Casimir bounds for Fe₈ as a pair of butterflies linked at the wing tips

All 8 sites are Fe³⁺ (s = 5/2). H = Σ J Sᵢ·Sⱼ over 12 bonds (model values, cm⁻¹):
J = 50 on 1–2, 5–6
J = 10 on 1–3, 1–4, 2–3, 2–4, 3–7, 4–8, 5–7, 5–8, 6–7, 6–8
Bound E₀, the lowest of its 1,679,616 energies, by splitting H into solvable pieces.

Bounds are rounded outwards (lower ones down, upper ones up). Gaps, the slack and its shares come from the printed numbers.

If H is a sum of pieces, E₀ is at least the sum of their lowest eigenvalues. S(A) sums the spins on the sites A, so S(A)² = Σ s(s+1) + 2Σ Sᵢ·Sⱼ. Two such spins of sizes a and b, coupled to c (written a ⊗ b → c), have S(A)·S(B) = [c(c+1) − a(a+1) − b(b+1)]/2. Images are under the 16 symmetries generated by (5 6), (3 4)(7 8), (1 2) and (1 5)(2 6)(3 7)(4 8).

Minimizing each bond, E₀ ≥ −2×50×(5/2)×(5/2 + 1) − 10×10×(5/2)×(5/2 + 1) = −1750. That would need S₁·S(2,3,4) = −3×8.75 = −26.25, below its minimum −21.25.

A star is a site with some of its neighbours. A linear program shares the couplings among stars:
  5 S₁·S(2,3,4) ≥ −5×(5/2)×(15/2 + 1) = −106.25; likewise S₂·S(1,3,4), S₅·S(6,7,8) and S₆·S(5,7,8)
  5 S₃·S(1,2,7) ≥ −5×(5/2)×(15/2 + 1) = −106.25; likewise S₄·S(1,2,8), S₇·S(3,5,6) and S₈·S(4,5,6)
  40 S₁·S₂ ≥ −40×(5/2)×(5/2 + 1) = −350; likewise S₅·S₆
Pairs in several pieces get their full J: 40 + 2×5 = 50 on 1–2; 2×5 = 10 on 1–3, 3–7 (and pairs equivalent by symmetry). So E₀ ≥ −4×106.25 − 4×106.25 − 2×350 = −1550. No weights do better: ⟨Sᵢ·Sⱼ⟩ = −8.75 on 1–2, 3–7, 4–8, 5–6; −6.25 on 1–3, 1–4, 2–3, 2–4, 5–7, 5–8, 6–7, 6–8 obeys all such inequalities at this energy. But it makes S(1,2,3)² = 26.25 + 2×(−8.75 − 2×6.25) = −16.25, below its minimum 0.75.

Adding triangles:
  5 S(1,2,3)² ≥ 5×(1/2)×(3/2) = 3.75; likewise S(1,2,4)², S(5,6,7)² and S(5,6,8)²
  30 S₁·S₂ ≥ −30×(5/2)×(5/2 + 1) = −262.5; likewise S₅·S₆
  10 S₃·S₇ ≥ −10×(5/2)×(5/2 + 1) = −87.5; likewise S₄·S₈
Pairs in several pieces get their full J: 30 + 2×10 = 50 on 1–2 (and pairs equivalent by symmetry). Subtract the squares' s(s+1) terms, 60×8.75 = 525. So E₀ ≥ 4×3.75 − 2×262.5 − 2×87.5 − 525 = −1210. Bicliques such as S(1,2)·S(3,4) gain nothing.

S(A)², S(B)² and S(A)·S(B) commute, so mixed pieces are solvable too, bonded or not:
  5 S(1,2)·S(3,4) + 15 S(1,2)² is least at 1 ⊗ 5 → 4: 5×(−6) + 15×2 = 0 [2 images]
  −3 S(1,2)·S(7,8) + 7 S(1,2)² is least at 1 ⊗ 5 → 6: −3×5 + 7×2 = −1 [2 images]
  5 S₃·S(1,2,7) + 1.5 S(1,2,7)² is least at 5/2 ⊗ 7/2 → 1: 5×(−11.25) + 1.5×15.75 = −32.625 [4 images]
Pairs in several pieces get their full J: 30 + 14 + 2×3 = 50 on 1–2; 2×5 = 10 on 1–3, 3–7; 3 − 3 = 0 on 1–7 (and pairs equivalent by symmetry). Subtract the squares' s(s+1) terms, 106×8.75 = 927.5. So E₀ ≥ −2×1 − 4×32.625 − 927.5 = −1060.

Any state's mean energy bounds E₀ from above. A collinear state with 2, 3, 4, 5 down frustrates 2–3, 2–4, 6–7, 6–8 and gives −2×312.5 − 6×62.5 + 4×62.5 = −750. In a coupled state Sᵢ acts as gᵢS(A) (projection theorem), with g = 1 at first. Joining A to B adds the energy K times the product S(A)·S(B), where K = Σ J gᵢgⱼ over the bonds between them:
  S₄ with S₈, 5/2 ⊗ 5/2 → 0: product (0 − 8.75 − 8.75)/2 = −8.75, K = 10, energy −87.5.
  S₁ with S₂, 5/2 ⊗ 5/2 → 0: product (0 − 8.75 − 8.75)/2 = −8.75, K = 50, energy −437.5.
  S₅ with S₆, 5/2 ⊗ 5/2 → 0: product (0 − 8.75 − 8.75)/2 = −8.75, K = 50, energy −437.5.
  S₃ with S₇, 5/2 ⊗ 5/2 → 0: product (0 − 8.75 − 8.75)/2 = −8.75, K = 10, energy −87.5.
So E₀ ≤ −2×87.5 − 2×437.5 = −1050, with S = 0.

method | certified E₀ | relative gap to −1051.10
12 bonds | ≥ −1750.0 | 66%
+ 32 stars | ≥ −1550.0 | 47%
+ 4 triangles | ≥ −1210.0 | 15%
+ 2 bicliques | ≥ −1210.0 | 15%
8 pieces as above | ≥ −1060.0 | 0.85%
SDP, ⟨O†O⟩ ≥ 0 for O linear in the spins (7 moments, <0.1 s) | ≥ −1120.1 | 6.6%
SDP, O quadratic (67 moments, 0.2 s) | ≥ −1061.7 | 1.0%
collinear | ≤ −750.0 | 29%
coupled | ≤ −1050.0 | 0.10%
matrix-product state (16 multiplets kept, S = 0, 3 s) | ≤ −1051.10 | 0

Uncertified ⟨Sᵢ·Sⱼ⟩, averaged over images, in the matrix-product state (coupled state in brackets): −7.75 (−8.75) on 1–2, −1.44 (0.00) on 1–3, −8.05 (−8.75) on 3–7. The last split's slack, −1051.1 + 1060 = 8.9, divides among its pieces by how far their means in that state (from unrounded correlations) exceed their minima:
piece | mean | minimum | share with images
5 S₃·S(1,2,7) + 1.5 S(1,2,7)² | −31.49 | −32.625 | 51%
5 S(1,2)·S(3,4) + 15 S(1,2)² | 1.22 | 0 | 27%
−3 S(1,2)·S(7,8) + 7 S(1,2)² | −0.04 | −1 | 22%